Lattice gas on the Shastry–Sutherland lattice, with V₁, V₂, V₄ and W

The infinite Shastry–Sutherland lattice has sites (1,−2), (−2,−1), (2,1), (−1,2), repeated with periods (6,0) and (0,6), with metric R² = x² + y². Each site has an occupation n = 0 or 1, and H = Σ V nᵢnⱼ + Σ W nᵢnⱼnₖ, counting each pair once, with couplings labelled by symmetry class. W acts on every image of the right triangle (1,−2), (2,1), (−1,2) (2 per site).

class | R² | example | pairs per site
1 | 8 | (4,−1) to (2,1) | 1/2
2 | 10 | (2,1) to (−1,2) | 2
4 | 32 | (1,−2) to (5,2) | 1/2

Bound the least energy per site E₀ at each density θ from 0 to 1, for (V₁, V₂, V₄, W) = (8, 5, 4, −3), (8, 5, 3, 1), (4, 3, 1, 1), (12, 1, 1, 1), (20, 13, 7, −5), (10, 9, −4, −3), (3, 3, 1, −1), (20, 16, −19, 8) and (−4, 3, 1, 1).

With spatial averages θ = ⟨n⟩, P = ⟨nᵢnⱼ⟩ and T = ⟨nᵢnⱼnₖ⟩, the energy per site is E = (1/2)V₁P₁ + 2V₂P₂ + (1/2)V₄P₄ + 2WT. An inequality that holds in every state of a small cluster can be averaged over all the cluster's symmetry images. That makes it a linear constraint on these moments in any configuration, periodic or not. Below, a, b, c, … are the values on a cluster's sites, in order, and brackets give the classes of their pairs. Coexisting domains of two structures attain the chord between their points (θ, E). Kanamori's method proves a chord to be E₀ by writing E minus the chord as a sum of nonnegative terms.

For (8, 5, 4, −3), E = 4P₁ + 10P₂ + 2P₄ − 6T. A search of periodic cells suggests these structures, with moments (θ, P₁, P₂, P₄, T):
I: the empty lattice; (0, 0, 0, 0, 0); E = 0
II: particles only where x + y ≡ 2 mod 3 (4-site cell); (1/4, 0, 0, 0, 0); E = 0
III: particles only where 3x − y ≡ 1, 11 mod 12 (8-site cell); (1/2, 0, 1/4, 0, 1/4); E = 1
IV: vacancies only where x + y ≡ 1, 11 mod 12 (8-site cell); (3/4, 1/2, 1/2, 1/2, 1/2); E = 5
V: the full lattice; (1, 1, 1, 1, 1); E = 10

On the right triangle a (1,−2), b (2,1), c (−1,2) [ab in class 2; abc in T], L₁ = ⟨ab(1−c)⟩ = P₂ − T ≥ 0.
Chord I–II is exact, as E = 6L₁ + 4P₁ + 4P₂ + 2P₄ ≥ 0.
On the rhombus a (1,−2), b (4,−1), c (2,1), d (5,2) [bc in class 1; ab, ac, bd, cd in 2; ad in 4], the integer N = a+b+c+d has ⟨N⟩ = 4θ and ⟨N²⟩ = 4θ + 2P₁ + 8P₂ + 2P₄, so (N−1)(N−2) ≥ 0 gives L₂ = 1 − 4θ + P₁ + 4P₂ + P₄ ≥ 0.
Chord II–III is exact, as E − (4θ − 1) = 6L₁ + L₂ + 3P₁ + P₄ ≥ 0.
On (1,−2), (5,2) [in class 4], L₃ = ⟨(1−a)(1−b)⟩ = 1 − 2θ + P₄ ≥ 0.
On (4,−1), (2,1) [in class 1], L₄ = ⟨(1−a)(1−b)⟩ = 1 − 2θ + P₁ ≥ 0.
On the sites of L₂, N = a+b+c+d has ⟨N⟩ = 4θ and ⟨N²⟩ = 4θ + 2P₁ + 8P₂ + 2P₄, so (N−2)(N−3) ≥ 0 gives L₅ = 3 − 8θ + P₁ + 4P₂ + P₄ ≥ 0.
Chord III–IV is exact, as E − (16θ − 7) = 6L₁ + L₃ + 3L₄ + L₅ ≥ 0.
On (2,1), (−1,2) [in class 2], L₆ = ⟨(1−a)(1−b)⟩ = 1 − 2θ + P₂ ≥ 0.
Chord IV–V is exact, as E − (20θ − 10) = 6L₁ + 2L₃ + 4L₄ + 4L₆ ≥ 0.

So at chemical potential μ the ground state has θ = 1/4 for 0 < μ < 4, θ = 1/2 for 4 < μ < 16 and θ = 3/4 for 16 < μ < 20. A linear program at fixed θ also bounds E₀, starting from the range that the one-site moment leaves each term alone (Fréchet's inequalities). The table gives its bound at the θ of II, III and IV as larger clusters are admitted, and the worst gap there, relative to the 9/4 by which III beats a random arrangement with the same θ, which has E = 13/4.

θ | 1/4 | 1/2 | 3/4 | gap
each term alone (Fréchet) | −3/2 | −3 | 7/2 | 178%
plus L on ≤ 3 sites | 0 | 0 | 5 | 44%
plus L on ≤ 4 sites | 0 | 1 | 5 | 0

For (8, 5, 3, 1), E = 4P₁ + 10P₂ + (3/2)P₄ + 2T. The candidates are:
I: θ = 0, E = 0
II: θ = 1/4, E = 0
VI: particles only where y ≡ 1, 5 mod 9 (12-site cell); (1/3, 0, 0, 1/3, 0); E = 1/2
VII: particles only where y ≡ 1 mod 3 (4-site cell); (1/2, 0, 1/4, 0, 0); E = 5/2
VIII: vacancies only where y ≡ 1, 5 mod 9 (12-site cell); (2/3, 1/3, 1/3, 2/3, 1/6); E = 6
IX: vacancies only where x + y ≡ 1 mod 3 (4-site cell); (3/4, 1/2, 1/2, 1/2, 1/4); E = 33/4
V: θ = 1, E = 35/2

Chord I–II is exact, as E = 4P₁ + 10P₂ + (3/2)P₄ + 2T ≥ 0.
Chord II–VI is exact, as E − (6θ − 3/2) = (3/2)L₂ + (5/2)P₁ + 4P₂ + 2T ≥ 0.
On (2,1), (−1,2), (1,4) [bc in 1; ab, ac in 2], (a+b+c−1)(a+b+c−2) ≥ 0 gives L₇ = 1 − 3θ + P₁ + 2P₂ ≥ 0.
Chord VI–VII is exact, as E − (12θ − 7/2) = (3/2)L₂ + 2L₇ + (1/2)P₁ + 2T ≥ 0.
On the square a (1,−2), b (−2,−1), c (2,1), d (−1,2), add these lines, whose means follow the arrows:
  −(a + b + c + d) → −4θ
  abc + abd + acd + bcd → 4T
Over 2⁴ states the least sum is −2, so L₈ = 1 − 2θ + 2T ≥ 0.
Chord VII–VIII is exact, as E − (21θ − 8) = (1/2)L₄ + (3/2)L₅ + 2L₇ + L₈ ≥ 0.
Chord VIII–IX is exact, as E − (27θ − 12) = (5/2)L₄ + (3/2)L₅ + 4L₆ + L₈ ≥ 0.
On (1,−2), (2,1), (−1,2) [ab, bc in class 2; abc in T], L₉ = ⟨b(1−a)(1−c)⟩ = θ − 2P₂ + T ≥ 0.
Chord IX–V is exact, as E − (37θ − 39/2) = (3/2)L₃ + 4L₄ + 14L₆ + 2L₉ ≥ 0.
So θ = 1/4 for 0 < μ < 6, θ = 1/3 for 6 < μ < 12, θ = 1/2 for 12 < μ < 21, θ = 2/3 for 21 < μ < 27 and θ = 3/4 for 27 < μ < 37. At θ = 1/2 the linear program's bound, with Fréchet's inequalities always kept, drops from 5/2 to 2 without L₇. No other single L matters there.

For (4, 3, 1, 1), E = 2P₁ + 6P₂ + (1/2)P₄ + 2T. The candidates are:
I: θ = 0, E = 0
II: θ = 1/4, E = 0
VI: θ = 1/3, E = 1/6
X: particles only where x ≡ 1 mod 2 (4-site cell); (1/2, 1/2, 0, 1/2, 0); E = 5/4
VIII: θ = 2/3, E = 10/3
IX: θ = 3/4, E = 19/4
V: θ = 1, E = 21/2

Chord I–II is exact, as E = 2P₁ + 6P₂ + (1/2)P₄ + 2T ≥ 0.
Chord II–VI is exact, as E − (2θ − 1/2) = (1/2)L₂ + (3/2)P₁ + 4P₂ + 2T ≥ 0.
Chord VI–X is exact, as E − ((13/2)θ − 2) = (1/2)L₂ + (3/2)L₇ + P₂ + 2T ≥ 0.
Chord X–VIII is exact, as E − ((25/2)θ − 5) = (1/2)L₅ + L₆ + (3/2)L₇ + L₈ ≥ 0.
Chord VIII–IX is exact, as E − (17θ − 8) = (3/2)L₄ + (1/2)L₅ + 4L₆ + L₈ ≥ 0.
Chord IX–V is exact, as E − (23θ − 25/2) = (1/2)L₃ + 2L₄ + 10L₆ + 2L₉ ≥ 0.
So θ = 1/4 for 0 < μ < 2, θ = 1/3 for 2 < μ < 13/2, θ = 1/2 for 13/2 < μ < 25/2, θ = 2/3 for 25/2 < μ < 17 and θ = 3/4 for 17 < μ < 23. At θ = 1/2 the linear program's bound drops from 5/4 to 1 without L₇. No other single L matters there.

For (12, 1, 1, 1), E = 6P₁ + 2P₂ + (1/2)P₄ + 2T. The candidates are:
I: θ = 0, E = 0
II: θ = 1/4, E = 0
VII: θ = 1/2, E = 1/2
IX: θ = 3/4, E = 19/4
V: θ = 1, E = 21/2

Chord I–II is exact, as E = 6P₁ + 2P₂ + (1/2)P₄ + 2T ≥ 0.
Chord II–VII is exact, as E − (2θ − 1/2) = (1/2)L₂ + (11/2)P₁ + 2T ≥ 0.
Chord VII–IX is exact, as E − (17θ − 8) = (11/2)L₄ + (1/2)L₅ + L₈ ≥ 0.
Chord IX–V is exact, as E − (23θ − 25/2) = (1/2)L₃ + 6L₄ + 6L₆ + 2L₉ ≥ 0.
So θ = 1/4 for 0 < μ < 2, θ = 1/2 for 2 < μ < 17 and θ = 3/4 for 17 < μ < 23.

For (20, 13, 7, −5), E = 10P₁ + 26P₂ + (7/2)P₄ − 10T. The candidates are:
I: θ = 0, E = 0
II: θ = 1/4, E = 0
VI: θ = 1/3, E = 7/6
III: θ = 1/2, E = 4
IV: θ = 3/4, E = 59/4
V: θ = 1, E = 59/2

Chord I–II is exact, as E = 10L₁ + 10P₁ + 16P₂ + (7/2)P₄ ≥ 0.
Chord II–VI is exact, as E − (14θ − 7/2) = 10L₁ + (7/2)L₂ + (13/2)P₁ + 2P₂ ≥ 0.
Chord VI–III is exact, as E − (17θ − 9/2) = 10L₁ + (7/2)L₂ + L₇ + (11/2)P₁ ≥ 0.
On a (1,−2), b (4,−1), c (2,1), d (−1,2), e (1,4), add:
  −2(a + e) − 3(b + c) → −10θ
  2bc + de → 3P₁
  2(ab + ac) + cd + ce → 6P₂
  be − bd → 0, in a further class 5, with R² = 34
  −2acd → −2T
Over 2⁵ states the least sum is −4, so L₁₀ = 4 − 10θ + 3P₁ + 6P₂ − 2T ≥ 0.
Chord III–IV is exact, as E − (43θ − 35/2) = 9L₁ + 5L₄ + (7/2)L₅ + (1/2)L₁₀ ≥ 0.
Chord IV–V is exact, as E − (59θ − 59/2) = 10L₁ + (7/2)L₃ + 10L₄ + 16L₆ ≥ 0.
So θ = 1/4 for 0 < μ < 14, θ = 1/3 for 14 < μ < 17, θ = 1/2 for 17 < μ < 43 and θ = 3/4 for 43 < μ < 59. At θ = 1/2 the linear program's bound drops from 4 to 8/3 without L₁. No other single L matters there.

For (10, 9, −4, −3), E = 5P₁ + 18P₂ − 2P₄ − 6T. The candidates are:
I: θ = 0, E = 0
VI: θ = 1/3, E = −2/3
X: θ = 1/2, E = 3/2
VIII: θ = 2/3, E = 16/3
IV: θ = 3/4, E = 15/2
V: θ = 1, E = 15

On the sites of L₃, L₁₁ = ⟨b(1−a)⟩ = θ − P₄ ≥ 0.
Chord I–VI is exact, as E + 2θ = 6L₁ + 2L₁₁ + 5P₁ + 12P₂ ≥ 0.
Chord VI–X is exact, as E − (13θ − 5) = 6L₁ + 5L₇ + 2L₁₁ + 2P₂ ≥ 0.
On a (1,−2), b (2,1), c (−1,2), d (5,2), e (1,4), add:
  a + d − 2(b + c + e) → −4θ
  2ce → 2P₁
  2(bc + be) + ab + bd → 6P₂
  −2ad → −2P₄
  −2(abc + bde) → −4T
Over 2⁵ states the least sum is −2, so L₁₂ = 1 − 2θ + P₁ + 3P₂ − P₄ − 2T ≥ 0.
Chord X–VIII is exact, as E − (23θ − 10) = L₅ + 3L₆ + L₇ + 3L₁₂ ≥ 0.
Chord VIII–IV is exact, as E − (26θ − 12) = L₄ + L₅ + 5L₆ + 3L₁₂ ≥ 0.
Chord IV–V is exact, as E − (30θ − 15) = 2L₁ + 3L₄ + 10L₆ + 2L₁₂ ≥ 0.
So θ = 1/3 for −2 < μ < 13, θ = 1/2 for 13 < μ < 23, θ = 2/3 for 23 < μ < 26 and θ = 3/4 for 26 < μ < 30.

For (3, 3, 1, −1), E = (3/2)P₁ + 6P₂ + (1/2)P₄ − 2T. The candidates are:
I: θ = 0, E = 0
II: θ = 1/4, E = 0
VI: θ = 1/3, E = 1/6
X: θ = 1/2, E = 1
IV: θ = 3/4, E = 3
V: θ = 1, E = 6

Chord I–II is exact, as E = 2L₁ + (3/2)P₁ + 4P₂ + (1/2)P₄ ≥ 0.
Chord II–VI is exact, as E − (2θ − 1/2) = 2L₁ + (1/2)L₂ + P₁ + 2P₂ ≥ 0.
Chord VI–X is exact, as E − (5θ − 3/2) = 2L₁ + (1/2)L₂ + L₇ ≥ 0.
On a (1,−2), b (4,−1), c (2,1), d (−1,2), e (5,2), f (1,4), add:
  −(a + d + e + f) − 2(b + c) → −8θ
  bc + df → 2P₁
  ab + ac + be + cd + ce + cf → 6P₂
  −(acd + cef) → −2T
Over 2⁶ states the least sum is −3, so L₁₃ = 3 − 8θ + 2P₁ + 6P₂ − 2T ≥ 0.
Chord X–IV is exact, as E − (8θ − 3) = L₁ + (1/2)L₅ + (1/2)L₁₃ ≥ 0.
Chord IV–V is exact, as E − (12θ − 6) = 2L₁ + (1/2)L₃ + (3/2)L₄ + 4L₆ ≥ 0.
So θ = 1/4 for 0 < μ < 2, θ = 1/3 for 2 < μ < 5, θ = 1/2 for 5 < μ < 8 and θ = 3/4 for 8 < μ < 12. At θ = 1/2 the linear program's bound drops from 1 to 3/4 without L₁. No other single L matters there.

For (20, 16, −19, 8), E = 10P₁ + 32P₂ − (19/2)P₄ + 16T. The candidates are:
I: θ = 0, E = 0
VI: θ = 1/3, E = −19/6
X: θ = 1/2, E = 1/4
VIII: θ = 2/3, E = 31/3
XI: vacancies only at (4,−7), (−1,−4), (7,−2), (2,1), (−7,2), (−2,5), (8,7), (−5,10), with periods (18,0), (0,18) (36-site cell); (7/9, 5/9, 5/9, 7/9, 1/3); E = 383/18
V: θ = 1, E = 97/2

Chord I–VI is exact, as E + (19/2)θ = (19/2)L₁₁ + 10P₁ + 32P₂ + 16T ≥ 0.
Chord VI–X is exact, as E − ((41/2)θ − 10) = 10L₇ + (19/2)L₁₁ + 12P₂ + 16T ≥ 0.
Chord X–VIII is exact, as E − ((121/2)θ − 30) = 12L₆ + 10L₇ + 8L₈ + (19/2)L₁₁ ≥ 0.
On a (1,−2), b (−2,−1), c (4,−1), d (2,1), e (−1,2), f (5,2), g (1,4), add:
  −c − 2(b + d + e + g) → −9θ
  2eg → 2P₁
  ac − 2be → −P₂
  −2af → −2P₄
  bg − cg → 0, in class 5
  bc − ag → 0, in a further class 6, with R² = 36
  2(abe + bde + dfg) → 6T
Over 2⁷ states the least sum is −6, so L₁₄ = 6 − 9θ + 2P₁ − P₂ − 2P₄ + 6T ≥ 0.
Chord VIII–XI is exact, as E − ((197/2)θ − 166/3) = (14/3)L₄ + (104/3)L₆ + (25/6)L₁₁ + (8/3)L₁₄ ≥ 0.
Chord XI–V is exact, as E − ((245/2)θ − 74) = 10L₄ + 64L₆ + 16L₉ + (19/2)L₁₁ ≥ 0.
So θ = 1/3 for −19/2 < μ < 41/2, θ = 1/2 for 41/2 < μ < 121/2, θ = 2/3 for 121/2 < μ < 197/2 and θ = 7/9 for 197/2 < μ < 245/2.

For (−4, 3, 1, 1), E = −2P₁ + 6P₂ + (1/2)P₄ + 2T. The candidates are:
I: θ = 0, E = 0
XII: particles only where y ≡ 1, 8 mod 9 (12-site cell); (1/3, 1/3, 0, 0, 0); E = −2/3
X: θ = 1/2, E = −3/4
XIII: vacancies only where y ≡ 1, 8 mod 9 (12-site cell); (2/3, 2/3, 1/3, 1/3, 1/6); E = 7/6
XIV: vacancies only where x − y ≡ 1, 5, 15 mod 24 (16-site cell); (3/4, 3/4, 1/2, 5/8, 1/4); E = 37/16
XV: vacancies only at (−7,−4), (−5,−2), (4,−1), (2,1), (10,5), (8,7), (−1,8), (1,10), with periods (18,0), (0,18) (36-site cell); (7/9, 7/9, 5/9, 5/9, 1/3); E = 49/18
V: θ = 1, E = 13/2

On the sites of L₄, L₁₅ = ⟨b(1−a)⟩ = θ − P₁ ≥ 0.
Chord I–XII is exact, as E + 2θ = 2L₁₅ + 6P₂ + (1/2)P₄ + 2T ≥ 0.
Chord XII–X is exact, as E − (−(1/2)θ − 1/2) = (1/2)L₂ + (5/2)L₁₅ + 4P₂ + 2T ≥ 0.
Chord X–XIII is exact, as E − ((23/2)θ − 13/2) = (1/2)L₅ + 4L₆ + L₈ + (5/2)L₁₅ ≥ 0.
On a (1,−2), b (−2,−1), c (2,1), d (−1,2), e (5,2), f (1,4), g (−2,5), add:
  −g − 2(a + b + c + e) → −9θ
  −2df → −2P₁
  dg − 2ab → −P₂
  2ae → 2P₄
  bg − de → 0, in class 6
  be − eg → 0, in a further class 7, with R² = 58
  2(abc + abd + cef) → 6T
Over 2⁷ states the least sum is −6, so L₁₆ = 6 − 9θ − 2P₁ − P₂ + 2P₄ + 6T ≥ 0.
Chord XIII–XIV is exact, as E − ((55/4)θ − 8) = (25/4)L₆ + (1/4)L₈ + (3/2)L₁₅ + (1/4)L₁₆ ≥ 0.
Chord XIV–XV is exact, as E − ((59/4)θ − 35/4) = (29/4)L₆ + (1/2)L₉ + (3/2)L₁₅ + (1/4)L₁₆ ≥ 0.
Chord XV–V is exact, as E − (17θ − 21/2) = (1/2)L₃ + 10L₆ + 2L₉ + 2L₁₅ ≥ 0.
So θ = 1/3 for −2 < μ < −1/2, θ = 1/2 for −1/2 < μ < 23/2, θ = 2/3 for 23/2 < μ < 55/4, θ = 3/4 for 55/4 < μ < 59/4 and θ = 7/9 for 59/4 < μ < 17.

The searches whose results were kept took 0.5 s.